Stacking of close-packed layers, with J₁, J₂, J₃, J₄, J₅ and K

An infinite stack of close-packed layers has each layer in position A, B or C, unlike the one below. Let σᵢ = +1 if the step to layer i is A→B, B→C or C→A, and −1 otherwise. The energy is the sum over i of w = −J₁σᵢ₋₁σᵢ − J₂σᵢ₋₂σᵢ − J₃σᵢ₋₃σᵢ − J₄σᵢ₋₄σᵢ − J₅σᵢ₋₅σᵢ − Kσᵢ₋₄σᵢ₋₃σᵢ₋₁σᵢ. Bound the least energy per layer, E₀, over all sequences, for (J₁, J₂, J₃, J₄, J₅, K) = (−7, −3, 2, −2, −1, −4), (−1, 1, 1, −1, 2, −2) and (−2, −1, −2, −2, 2, −1).

Call a layer h if its two neighbours have the same position, and c otherwise. Then σ changes sign exactly at the h layers, so the letters fix every term. A sequence is a walk v → v′ on 16 states, the last four symbols, and w(x) is the cost of appending x. For any function u, u(v′) − u(v) telescopes, so E₀ ≥ min [w + u(v′) − u(v)] over all steps. Any cycle's mean cost is an upper bound, and the best u reaches the minimum mean cycle.

For (−7, −3, 2, −2, −1, −4), no step is cheaper than appending h to cccc, so E₀ ≥ −7 − 3 + 2 − 2 − 1 − 4 = −15. Let fₖ(v) = min [w + fₖ₋₁(v′)], with f₀ = 0, be the least cost of k steps from v.

v | w(c) | w(h) | f₁ | f₂ | f₃ | f₄ | f₅ | f₆
cccc | 15 | −15 | −15 | −22 | −31 | −36 | −45 | −48
ccch | 7 | −7 | −7 | −16 | −21 | −30 | −33 | −42
cchc | 13 | −13 | −13 | −18 | −25 | −30 | −39 | −42
cchh | 9 | −9 | −9 | −14 | −23 | −26 | −35 | −40
chcc | 1 | −1 | −1 | −12 | −19 | −28 | −33 | −42
chch | 5 | −5 | −5 | −12 | −17 | −26 | −29 | −38
chhc | 11 | −11 | −11 | −14 | −23 | −28 | −35 | −40
chhh | −5 | 5 | −5 | −14 | −17 | −26 | −31 | −38
hccc | 13 | −13 | −13 | −20 | −29 | −34 | −43 | −46
hcch | 9 | −9 | −9 | −18 | −23 | −32 | −35 | −44
hchc | 15 | −15 | −15 | −20 | −27 | −32 | −41 | −44
hchh | 7 | −7 | −7 | −12 | −21 | −24 | −33 | −38
hhcc | 3 | −3 | −3 | −12 | −21 | −26 | −35 | −40
hhch | 3 | −3 | −3 | −12 | −17 | −24 | −29 | −38
hhhc | 9 | −9 | −9 | −12 | −21 | −26 | −33 | −38
hhhh | −3 | 3 | −3 | −12 | −15 | −24 | −29 | −36

Cutting the walk into free pieces of k steps gives E₀ ≥ min fₖ/k = −15, −11, −31/3, −9, −9, −8. Karp's algorithm finds the cycle (chchhh) = 6H, which gives E₀ ≤ −19/3, leaving gaps of 41%, 22%, 19%, 13%, 13%, 7.8%. Gaps are relative to the full range of the energy per layer, from the minimum to the maximum mean cycle, 64/3. Take u = min [fₖ + (19/3)k] over k = 0 to 6. Then no excess Δ = w + u(v′) − u(v) + 19/3 is negative:

v | u | Δ(c) | Δ(h)
cccc | −40/3 | 64/3 | 0
ccch | −14/3 | 32/3 | 0
cchc | −22/3 | 68/3 | 0
cchh | −4 | 44/3 | 0
chcc | −4 | 0 | 8/3
chch | −2/3 | 8/3 | 0
chhc | −14/3 | 56/3 | 0
chhh | −4/3 | 0 | 38/3
hccc | −34/3 | 52/3 | 0
hcch | −20/3 | 44/3 | 0
hchc | −28/3 | 80/3 | 0
hchh | −2 | 32/3 | 0
hhcc | −10/3 | 4/3 | 0
hhch | 0 | 0 | 4/3
hhhc | −8/3 | 44/3 | 0
hhhh | 0 | 2/3 | 28/3

Δ vanishes along chhh → hhhc → hhch → hchc → chch → hchh → chhh, which repeats (chchhh), the polytype 6H with layers ABCBAB, so E₀ = (J₁ + J₂ − J₃ + J₄ + J₅ + K)/3 = −19/3. No other cycle ties. A cheapest fault, …(chchhh) chhh (chchhh)…, pays 4/3 on hhch → hchh. Now vary J₂ alone. As E₀ is concave, certificates at the crossings and limits (not shown) prove the whole table.

a ground state | E₀ | range
(ch) = 4H | J₂ − 2 | J₂ ≤ −5
(chchhh) = 6H | (J₂ − 16)/3 | −5 ≤ J₂ ≤ −2
(chhh) = 8H | −6 | −2 ≤ J₂ ≤ 4
(ccchhh) = 12H | (−14 − J₂)/3 | 4 ≤ J₂ ≤ 7
(h) = 2H | −J₂ | J₂ ≥ 7

For (−1, 1, 1, −1, 2, −2), no step is cheaper than appending h to ccch, so E₀ ≥ −1 − 1 − 1 + 1 − 2 − 2 = −6.

v | w(c) | w(h) | f₁ | f₂ | f₃ | f₄
cccc | 0 | 0 | 0 | −6 | −8 | −8
ccch | 6 | −6 | −6 | −8 | −8 | −12
cchc | 4 | −4 | −4 | −4 | −10 | −10
cchh | 2 | −2 | −2 | −2 | −6 | −10
chcc | −2 | 2 | −2 | −6 | −12 | −14
chch | 0 | 0 | 0 | −6 | −6 | −10
chhc | −2 | 2 | −2 | −8 | −12 | −18
chhh | 0 | 0 | 0 | −4 | −6 | −12
hccc | 4 | −4 | −4 | −10 | −12 | −12
hcch | 2 | −2 | −2 | −4 | −4 | −8
hchc | 0 | 0 | 0 | −2 | −6 | −12
hchh | 6 | −6 | −6 | −6 | −10 | −12
hhcc | −6 | 6 | −6 | −10 | −16 | −18
hhch | 4 | −4 | −4 | −10 | −10 | −14
hhhc | 2 | −2 | −2 | −6 | −12 | −14
hhhh | −4 | 4 | −4 | −6 | −10 | −16

So E₀ ≥ min fₖ/k = −6, −5, −16/3, −9/2. Karp's algorithm finds the cycle (ccchh) = 5H, which gives E₀ ≤ −16/5, leaving gaps of 39%, 25%, 30%, 18%. Gaps are relative to the full range, 36/5. Take u = min [fₖ + (16/5)k] over k = 0 to 4. Then no excess Δ = w + u(v′) − u(v) + 16/5 is negative:

v | u | Δ(c) | Δ(h)
cccc | 0 | 16/5 | 2/5
ccch | −14/5 | 56/5 | 0
cchc | −4/5 | 28/5 | 0
cchh | 0 | 0 | 6/5
chcc | −12/5 | 0 | 38/5
chch | 0 | 16/5 | 2/5
chhc | −26/5 | 0 | 34/5
chhh | 0 | 4/5 | 0
hccc | −18/5 | 54/5 | 0
hcch | 0 | 22/5 | 6/5
hchc | 0 | 4/5 | 16/5
hchh | −14/5 | 34/5 | 0
hhcc | −32/5 | 0 | 78/5
hhch | −18/5 | 54/5 | 0
hhhc | −12/5 | 6/5 | 0
hhhh | −16/5 | 0 | 36/5

Δ vanishes along cchh → chhc → hhcc → hccc → ccch → cchh, which repeats (ccchh), the polytype 5H with layers ABCAB, so E₀ = (3K − J₁ − J₂ − J₃ − J₄ − 5J₅)/5 = −16/5. The only other such cycle, (chhhh) = 15R, shares no state with it, so there is no residual entropy. Now vary J₂ alone.

a ground state | E₀ | range
(ch) = 4H | J₂ − 1 | J₂ ≤ −2
(chhh) = 8H | −3 | −2 ≤ J₂ ≤ 0
(ccchh) = 5H | (−15 − J₂)/5 | 0 ≤ J₂ ≤ 5/2
(ccchhhh) = 7H | (−17 − 3J₂)/7 | 5/2 ≤ J₂ ≤ 6
(c) = 3C | 1 − J₂ | J₂ ≥ 6

For (−2, −1, −2, −2, 2, −1), no step is cheaper than appending h to hccc, so E₀ ≥ −2 − 1 − 2 − 2 − 2 − 1 = −10.

v | w(c) | w(h) | f₁ | f₂ | f₃ | f₄
cccc | 6 | −6 | −6 | −6 | −10 | −12
ccch | 0 | 0 | 0 | −4 | −6 | −8
cchc | 2 | −2 | −2 | −4 | −8 | −10
cchh | 4 | −4 | −4 | −6 | −8 | −12
chcc | 4 | −4 | −4 | −8 | −10 | −12
chch | −2 | 2 | −2 | −6 | −8 | −12
chhc | 0 | 0 | 0 | −2 | −10 | −12
chhh | 2 | −2 | −2 | −4 | −8 | −12
hccc | 10 | −10 | −10 | −10 | −14 | −16
hcch | −4 | 4 | −4 | −6 | −8 | −12
hchc | −2 | 2 | −2 | −6 | −10 | −12
hchh | 8 | −8 | −8 | −10 | −12 | −16
hhcc | 0 | 0 | 0 | −10 | −10 | −14
hhch | 2 | −2 | −2 | −10 | −12 | −14
hhhc | 4 | −4 | −4 | −6 | −14 | −16
hhhh | −2 | 2 | −2 | −6 | −8 | −16

So E₀ ≥ min fₖ/k = −10, −5, −14/3, −4. Karp's algorithm finds the cycle (chhhh) = 15R, which gives E₀ ≤ −18/5, leaving gaps of 67%, 15%, 11%, 4.2%. Gaps are relative to the full range, 48/5. Take u = min [fₖ + (18/5)k] over k = 0 to 4. Then no excess Δ = w + u(v′) − u(v) + 18/5 is negative:

v | u | Δ(c) | Δ(h)
cccc | −12/5 | 48/5 | 0
ccch | 0 | 18/5 | 16/5
cchc | 0 | 24/5 | 8/5
cchh | −2/5 | 8 | 0
chcc | −4/5 | 2 | 0
chch | 0 | 8/5 | 6/5
chhc | 0 | 4/5 | 4/5
chhh | 0 | 12/5 | 0
hccc | −32/5 | 88/5 | 0
hcch | −2/5 | 0 | 38/5
hchc | 0 | 4/5 | 28/5
hchh | −22/5 | 16 | 0
hhcc | −14/5 | 0 | 6
hhch | −14/5 | 42/5 | 0
hhhc | −16/5 | 8 | 0
hhhh | −8/5 | 0 | 28/5

Δ vanishes along hhhh → hhhc → hhch → hchh → chhh → hhhh, which repeats (chhhh), the polytype 15R with layers ABCBCBCACACABAB, so E₀ = (3J₁ − J₂ − J₃ + 3J₄ − 5J₅ − K)/5 = −18/5. No other cycle ties. A cheapest fault, …(chhhh) chhhchhhh (chhhh)…, pays 12/5 on chhh → hhhc. Now vary J₃ alone.

a ground state | E₀ | range
(cch) = 6H | J₃ | J₃ ≤ −4
(cchch) = 15R | (3J₃ − 8)/5 | −4 ≤ J₃ ≤ −3
(chhhh) = 15R | (−20 − J₃)/5 | −3 ≤ J₃ ≤ 0
(chhh) = 8H | (−8 − J₃)/2 | 0 ≤ J₃ ≤ 8
(chh) = 9R | −J₃ | J₃ ≥ 8